A sum of squares for spinless fermions on a graph of five sites and seven bonds

The c are fermion operators, and n = c†c. There are N particles. Enclose the lowest eigenvalue E₀ of
  (a) H = −2n₁n₂ + 3n₁n₃ + 3n₁n₄ − 2n₂n₅ + 3n₃n₄ + 3n₃n₅ + 3n₄n₅ + (2c†₁c₂ + 2c†₁c₃ + 2c†₁c₄ + 2c†₂c₅ − c†₃c₄ + 2c†₃c₅ + 2c†₄c₅ + h.c.); N = 3
  (b) H = 3n₁n₂ + 2n₁n₃ + 2n₁n₄ + 3n₂n₅ + 2n₃n₄ + 2n₃n₅ + 2n₄n₅ − (3c†₁c₂ − c†₁c₃ − c†₁c₄ + 3c†₂c₅ − c†₃c₄ − c†₃c₅ − c†₄c₅ + h.c.); N = 3

Bounds are rounded outwards (lower ones down, upper ones up). Unless stated otherwise, percentages come from the rounded numbers as printed.

(a) The aim is to write the energy as a constant plus squares A†A, whose means cannot be negative. H is unchanged by complex conjugation and the site permutations (1 5) and (3 4). Average the ground state over the group that these generate, and write ≃ between operators that then have equal means. Then H ≃ 8c†₁c₂ + 16c†₁c₃ − 2c†₃c₄ − 4n₁n₂ + 12n₁n₃ + 3n₃n₄. Take
  A₁ = 5c₁ + 2c₂ + 7c₃ + 7c₄ + 5c₅ − 7n₁c₃ + 10n₁c₄ − n₅c₃ − 2n₅c₄
    A₁†A₁ = 25n₁ + 4n₂ + 49n₃ + 49n₄ + 25n₅ − 49n₁n₃ + 240n₁n₄ − 13n₃n₅ − 24n₄n₅ + 14n₁n₃n₅ − 40n₁n₄n₅ + (10c†₁c₂ + 35c†₁c₃ + 35c†₁c₄ + 25c†₁c₅ + 14c†₂c₃ + 14c†₂c₄ + 10c†₂c₅ + 49c†₃c₄ + 35c†₃c₅ + 35c†₄c₅ − 14n₁c†₂c₃ + 20n₁c†₂c₄ − 49n₁c†₃c₄ − 35n₁c†₃c₅ + 50n₁c†₄c₅ − 5n₅c†₁c₃ − 10n₅c†₁c₄ − 2n₅c†₂c₃ − 4n₅c†₂c₄ − 19n₅c†₃c₄ + 4n₁n₅c†₃c₄ + h.c.) ≃ 50n₁ + 4n₂ + 98n₃ + 40c†₁c₂ + 280c†₁c₃ + 50c†₁c₅ + 56c†₂c₃ + 98c†₃c₄ + 154n₁n₃ − 136n₁c†₃c₄ − 26n₁n₃n₅ + 8n₁n₅c†₃c₄
  A₂ = 7c†₁ − 8c†₂ − 3c†₃ − 4c†₄ + 7c†₅
    A₂†A₂ = 187 − 49n₁ − 64n₂ − 9n₃ − 16n₄ − 49n₅ + (56c†₁c₂ + 21c†₁c₃ + 28c†₁c₄ − 49c†₁c₅ − 24c†₂c₃ − 32c†₂c₄ + 56c†₂c₅ − 12c†₃c₄ + 21c†₃c₅ + 28c†₄c₅ + h.c.) ≃ 187 − 98n₁ − 64n₂ − 25n₃ + 224c†₁c₂ + 196c†₁c₃ − 98c†₁c₅ − 112c†₂c₃ − 24c†₃c₄
  A₃ = n₂ − n₅ + 4c†₂c₅ (a G condition, as squares of one-body operators are called)
    A₃†A₃ = n₂ + 17n₅ − 18n₂n₅ + (4c†₂c₅ + h.c.) ≃ 17n₁ + n₂ + 8c†₁c₂ − 18n₁n₂
  A₄ = c†₁c†₃ + c†₁c†₄ (a Q condition, as squares of pairs c†c† are called)
    A₄†A₄ = 2 − 2n₁ − n₃ − n₄ + n₁n₃ + n₁n₄ − (c†₃c₄ − n₁c†₃c₄ + h.c.) ≃ 2 − 2n₁ − 2n₃ − 2c†₃c₄ + 2n₁n₃ + 2n₁c†₃c₄
  (Σn − 3) ≃ −3 + 2n₁ + n₂ + 2n₃, whose mean is 0
Let W = 2A₁†A₁ + A₂†A₂ + 10A₃†A₃ + 134A₄†A₄ + 48(Σn − 3), and compare it with the energy term by term:
operator | coefficient in W | in 48H
c†₁c₂ | 2·40 + 224 + 10·8 = 384 | 384
c†₁c₃ | 2·280 + 196 = 756 | 768
c†₃c₄ | 2·98 − 24 + 134·(−2) = −96 | −96
n₁n₂ | 10·(−18) = −180 | −192
n₁n₃ | 2·154 + 134·2 = 576 | 576
n₃n₄ | 0 | 144
n₁ | 2·50 − 98 + 10·17 + 134·(−2) + 48·2 = 0 | 0
c†₁c₅ | 2·50 − 98 = 2 | 0
n₂ | 2·4 − 64 + 10 + 48 = 2 | 0
c†₂c₃ | 2·56 − 112 = 0 | 0
n₃ | 2·98 − 25 + 134·(−2) + 48·2 = −1 | 0
n₁c†₃c₄ | 2·(−136) + 134·2 = −4 | 0
n₁n₃n₅ | 2·(−26) = −52 | 0
n₁n₅c†₃c₄ | 2·8 = 16 | 0
1 | 187 + 134·2 + 48·(−3) = 311 | 0
So 48H ≃ W − 311 − 2n₂ + n₃ + 12c†₁c₃ − 2c†₁c₅ − 12n₁n₂ + 144n₃n₄ + 4n₁c†₃c₄ + 52n₁n₃n₅ − 16n₁n₅c†₃c₄. As ⟨W⟩ ≥ 0 and products of n's have means in [0, 1] and the other terms in [−½, ½], E₀ ≥ (−311 − 2 − 6 − 1 − 12 − 2 − 8)/48 = −57/8 = −7.125.

For an upper bound, take the state (unnormalized; a ket lists its sites' occupations, and its own creation operators stand in the order of those sites):
  2|11100⟩ + 2|11010⟩ − 6|11001⟩ + |10101⟩ + |10011⟩ − 2|01101⟩ − 2|01011⟩ on sites 1, 2, 3, 4 and 5, with ⟨c†₁c₂⟩ = ⟨c†₂c₅⟩ = −2/27, ⟨c†₁c₃⟩ = ⟨c†₁c₄⟩ = ⟨c†₃c₅⟩ = ⟨c†₄c₅⟩ = −2/9, ⟨c†₃c₄⟩ = 1/6, ⟨n₁n₂⟩ = ⟨n₂n₅⟩ = 22/27, ⟨n₁n₃⟩ = ⟨n₁n₄⟩ = ⟨n₃n₅⟩ = ⟨n₄n₅⟩ = 5/54, ⟨n₃n₄⟩ = 0
This gives 8·(−2/27) + 16·(−2/9) − 2·(1/6) = −121/27 from the hopping and −4·(22/27) + 12·(5/54) = −58/27 from the interaction. So ⟨H⟩ = −179/27 ≤ −6.6296.

Hence −7.125 ≤ E₀ ≤ −6.6296, a gap of 11% of the energy that the trial state gains by hopping (4.481). Numerically (uncertified) E₀ ≈ −6.6724, so the lower bound has 91% of the slack. Of the unrounded lower bound's slack in the ground state, in shares rounded to add up, the squares in turn hold 15%, 3%, 2%, 0%, and the leftover terms 80%.

(b) Average as before. Then H ≃ −12c†₁c₂ + 8c†₁c₃ + 2c†₃c₄ + 6n₁n₂ + 8n₁n₃ + 2n₃n₄. Take
  A₁ = 6c₁ − 6c₂ + 4c₃ + 3c₄ + 6c₅
    A₁†A₁ = 36n₁ + 36n₂ + 16n₃ + 9n₄ + 36n₅ − (36c†₁c₂ − 24c†₁c₃ − 18c†₁c₄ − 36c†₁c₅ + 24c†₂c₃ + 18c†₂c₄ + 36c†₂c₅ − 12c†₃c₄ − 24c†₃c₅ − 18c†₄c₅ + h.c.) ≃ 72n₁ + 36n₂ + 25n₃ − 144c†₁c₂ + 168c†₁c₃ + 72c†₁c₅ − 84c†₂c₃ + 24c†₃c₄
  A₂ = 5c†₁ + 14c†₂ − 11c†₃ + 6c†₄ + 7c†₅ − 6n₁c†₂ − 3n₃c†₄ + 3n₄c†₃ + 3n₅c†₃ − 3n₅c†₄
    A₂†A₂ = 427 − 157n₁ − 196n₂ − 148n₃ − 93n₄ − 133n₅ + 132n₁n₂ + 84n₃n₄ + 75n₃n₅ + 45n₄n₅ − 36n₃n₄n₅ − (40c†₁c₂ − 55c†₁c₃ + 30c†₁c₄ + 35c†₁c₅ − 154c†₂c₃ + 84c†₂c₄ + 98c†₂c₅ − 24c†₃c₄ − 56c†₃c₅ + 21c†₄c₅ + 66n₁c†₂c₃ − 36n₁c†₂c₄ − 42n₁c†₂c₅ − 15n₃c†₁c₄ − 42n₃c†₂c₄ − 21n₃c†₄c₅ + 15n₄c†₁c₃ + 42n₄c†₂c₃ + 21n₄c†₃c₅ + 15n₅c†₁c₃ − 15n₅c†₁c₄ + 42n₅c†₂c₃ − 42n₅c†₂c₄ + 24n₅c†₃c₄ + 18n₁n₃c†₂c₄ − 18n₁n₄c†₂c₃ − 18n₁n₅c†₂c₃ + 18n₁n₅c†₂c₄ + h.c.) ≃ 427 − 290n₁ − 196n₂ − 241n₃ − 276c†₁c₂ + 120c†₁c₃ − 70c†₁c₅ + 140c†₂c₃ + 48c†₃c₄ + 132n₁n₂ + 120n₁n₃ + 84n₃n₄ − 60n₁c†₂c₃ + 84n₁c†₂c₅ − 48n₁c†₃c₄ − 36n₁n₃n₄
  A₃ = c†₂c₁ − 2n₂n₅
    A₃†A₃ = n₁ − n₁n₂ + 4n₂n₅ − (2n₅c†₁c₂ + h.c.) ≃ n₁ + 3n₁n₂ − 4n₁c†₂c₅
  A₄ = c†₃c₄ + 2n₁n₃
    A₄†A₄ = n₄ + 4n₁n₃ − n₃n₄ + (2n₁c†₃c₄ + h.c.) ≃ n₃ + 4n₁n₃ − n₃n₄ + 4n₁c†₃c₄
  A₅ = c†₂c†₅ + 4c†₃c†₅ (a Q condition)
    A₅†A₅ = 17 − n₂ − 16n₃ − 17n₅ + n₂n₅ + 16n₃n₅ − (4c†₂c₃ − 4n₅c†₂c₃ + h.c.) ≃ 17 − 17n₁ − n₂ − 16n₃ − 8c†₂c₃ + n₁n₂ + 16n₁n₃ + 8n₁c†₂c₃
  (Σn − 3) ≃ −3 + 2n₁ + n₂ + 2n₃, whose mean is 0
Let W = 2A₁†A₁ + 2A₂†A₂ + 42A₃†A₃ + 24A₄†A₄ + 15A₅†A₅ + 324(Σn − 3):
operator | in W | in 72H
c†₁c₂ | 2·(−144) + 2·(−276) = −840 | −864
c†₁c₃ | 2·168 + 2·120 = 576 | 576
c†₃c₄ | 2·24 + 2·48 = 144 | 144
n₁n₂ | 2·132 + 42·3 + 15 = 405 | 432
n₁n₃ | 2·120 + 24·4 + 15·16 = 576 | 576
n₃n₄ | 2·84 + 24·(−1) = 144 | 144
n₁ | 2·72 + 2·(−290) + 42 + 15·(−17) + 324·2 = −1 | 0
c†₁c₅ | 2·72 + 2·(−70) = 4 | 0
n₂ | 2·36 + 2·(−196) + 15·(−1) + 324 = −11 | 0
c†₂c₃ | 2·(−84) + 2·140 + 15·(−8) = −8 | 0
n₃ | 2·25 + 2·(−241) + 24 + 15·(−16) + 324·2 = 0 | 0
n₁c†₂c₃ | 2·(−60) + 15·8 = 0 | 0
n₁c†₃c₄ | 2·(−48) + 24·4 = 0 | 0
n₁c†₂c₅ | 2·84 + 42·(−4) = 0 | 0
n₁n₃n₄ | 2·(−36) = −72 | 0
1 | 2·427 + 15·17 + 324·(−3) = 137 | 0
So 72H ≃ W − 137 + n₁ + 11n₂ − 24c†₁c₂ − 4c†₁c₅ + 8c†₂c₃ + 27n₁n₂ + 72n₁n₃n₄. Thus E₀ ≥ (−137 − 12 − 2 − 4)/72 = −155/72 ≥ −2.1528.

For an upper bound, take the state:
  |11100⟩ − |11010⟩ − 2|10110⟩ − 5|01110⟩ + |01101⟩ − |01011⟩ − 2|00111⟩ on sites 1, 2, 3, 4 and 5, with ⟨c†₁c₂⟩ = ⟨c†₂c₅⟩ = 10/37, ⟨c†₁c₃⟩ = ⟨c†₁c₄⟩ = ⟨c†₃c₅⟩ = ⟨c†₄c₅⟩ = −5/37, ⟨c†₃c₄⟩ = −2/37, ⟨n₁n₂⟩ = ⟨n₂n₅⟩ = 2/37, ⟨n₁n₃⟩ = ⟨n₁n₄⟩ = ⟨n₃n₅⟩ = ⟨n₄n₅⟩ = 5/37, ⟨n₃n₄⟩ = 33/37
This gives −12·(10/37) + 8·(−5/37) + 2·(−2/37) = −164/37 from the hopping and 6·(2/37) + 8·(5/37) + 2·(33/37) = 118/37 from the interaction. So ⟨H⟩ = −46/37 ≤ −1.2432.

Hence −2.1528 ≤ E₀ ≤ −1.2432, a gap of 21% of the energy that the trial state gains by hopping (4.432). Numerically E₀ ≈ −1.2464, so the lower bound has over 99% of the slack. The squares hold 10%, 3%, 20%, 19%, 2%, and the leftover terms 46%.